The one-dimensional exponential model of He₃²⁺

Four electrons on a continuous line repel by w(r) = exp(−r/3), in atomic units. Fixed nuclei of charges 2, 2 and 2 at x = −2, 0 and 2 attract each with v(x) = −2 exp(−|x + 2|/3) − 2 exp(−|x|/3) − 2 exp(−|x − 2|/3). E is the lowest singlet. Nuclear repulsion is not included.

Bounds, including those on v, orbital energies and Onsager's cost, are rounded outwards (lower ones down, upper ones up). Gaps and the percentage recovered come from the printed numbers.

Cutting the line at ±8 with Neumann conditions can only lower E, and v ≥ −0.481 outside. With one, two, three or four electrons out there, their repulsion dropped and the rest bounded as below, the energy is at least −8.538 − 0.481 = −9.019, −6.491 − 2 × 0.481 = −7.453, −3.588 − 3 × 0.481 = −5.031 or −4 × 0.481 = −1.924. So a lower bound for |x| < 8 holds on the whole line, up to −9.019.

At the nuclei, v(0) = −2 exp(−2/3) − 2 − 2 exp(−2/3) = −4.054 and v(2) = −2 exp(−4/3) − 2 exp(−2/3) − 2 = −3.554. Inside the cuts, orbitals 1 to 6 have energies of at least −3.588, −3.075, −2.600, −2.011, −1.574, −1.204. Dropping w gives E ≥ −2 × 3.588 − 2 × 3.075 = −13.326.

Onsager: w is positive definite, so the four electrons with countercharges 1.2, 1.3 and 1.2 at −2, 0 and 2 have energy ≥ 0, self-terms included. In place of their repulsion, v becomes −0.8 exp(−|x + 2|/3) − 0.7 exp(−|x|/3) − 0.8 exp(−|x − 2|/3), at a cost of ½(4 + 1.2² + 1.3² + 1.2²)w(0) + 3.12w(2) + 1.44w(4) ≤ 6.267. The new levels inside the cuts give E ≥ −2 × 1.302 − 2 × 1.002 − 6.267 = −10.875, recovering 75% of w's effect (about 3.27).

A preliminary trial state gives E ≤ −10.05. Bazley's inequality w ≥ P[P(w + c)⁻¹P]⁻¹P − c holds for any projection P and shift c > 0. If P keeps the orbital products with energy under the cutoff −10.05 + 6c, all others stay at or above −10.05, and a finite matrix gives the bound. Projected singly, the pairs in the orbitals (1,1,2,2), even or odd under exchange, would trade means for harmonic means:
pair | number | ⟨w⟩ | 1/⟨1/(w + 0.1)⟩ − 0.1
(1,1) even | 1 | 0.716 | 0.670
(1,2) odd | 3 | 0.599 − 0.104 ≈ 0.495 | 0.457
(1,2) even | 1 | 0.599 + 0.104 ≈ 0.703 | 0.657
(2,2) even | 1 | 0.575 | 0.476
First order is about −13.326 + 0.716 + 3 × 0.495 + 0.703 + 0.575 ≈ −9.847. The cutoff −9.45 keeps 81 singlets and gives −10.065. The best trial state's main configurations in the first eight orbitals have these uncertified weights.
orbitals | energy | in that matrix's lowest state | in the best trial state
(1,1,2,2) | −2 × 3.588 − 2 × 3.075 = −13.326 | 0.7938 | 0.7922
(1,2,2,3) | −3.588 − 2 × 3.075 − 2.600 = −12.338 | 0.0934 | 0.0937
(1,1,2,4) | −2 × 3.588 − 3.075 − 2.011 = −12.262 | 0.0885 | 0.0892
(1,1,3,3) | −2 × 3.588 − 2 × 2.600 = −12.376 | 0.0162 | 0.0165
(1,2,3,4) | −3.588 − 3.075 − 2.600 − 2.011 = −11.274 | 0.0020 | 0.0019
(1,2,2,5) | −3.588 − 2 × 3.075 − 1.574 = −11.312 | 0.0015 | 0.0015
(1,1,2,6) | −2 × 3.588 − 3.075 − 1.204 = −11.455 | 0.0011 | 0.0011
all others | – | 0.0035 | 0.0039

Rayleigh–Ritz with walls at ±8 gives upper bounds, and gaps are relative to w's effect, 3.27.
c | cutoff | Neumann states | lower | upper | gap | time
0.1 | −9.45 | 81 | −10.0646 | −10.0590 | 0.17% | 80 ms
0.3 | −8.25 | 211 | −10.0621 | −10.0594 | 0.083% | 0.13 s
0.7 | −5.85 | 838 | −10.06065 | −10.05968 | 0.030% | 0.44 s
So −10.06065 ≤ E ≤ −10.05968. The trial state has ⟨Σw⟩ ≈ 3.04 and largest natural occupations 1.993, 1.959, 0.041, 0.006, with 1.354, 1.292 and 1.354 electrons nearest to x = −2, 0 and 2.

Moving the three nuclei gives:
spacings | nuclear repulsion | that plus E
1, 1 | 8w(1) + 4w(2) = 7.7859 | [−3.8931, −3.8916]
1.5, 1.5 | 8w(1.5) + 4w(3) = 6.3238 | [−4.5674, −4.5662]
2, 2 | 8w(2) + 4w(4) = 5.161726 | [−4.89893, −4.89795]
2.5, 2.5 | 8w(2.5) + 4w(5) = 4.2323 | [−5.0461, −5.0448]
3.5, 3.5 | 8w(3.5) + 4w(7) = 2.8791 | [−5.1124, −5.1108]
The total falls at each step outwards.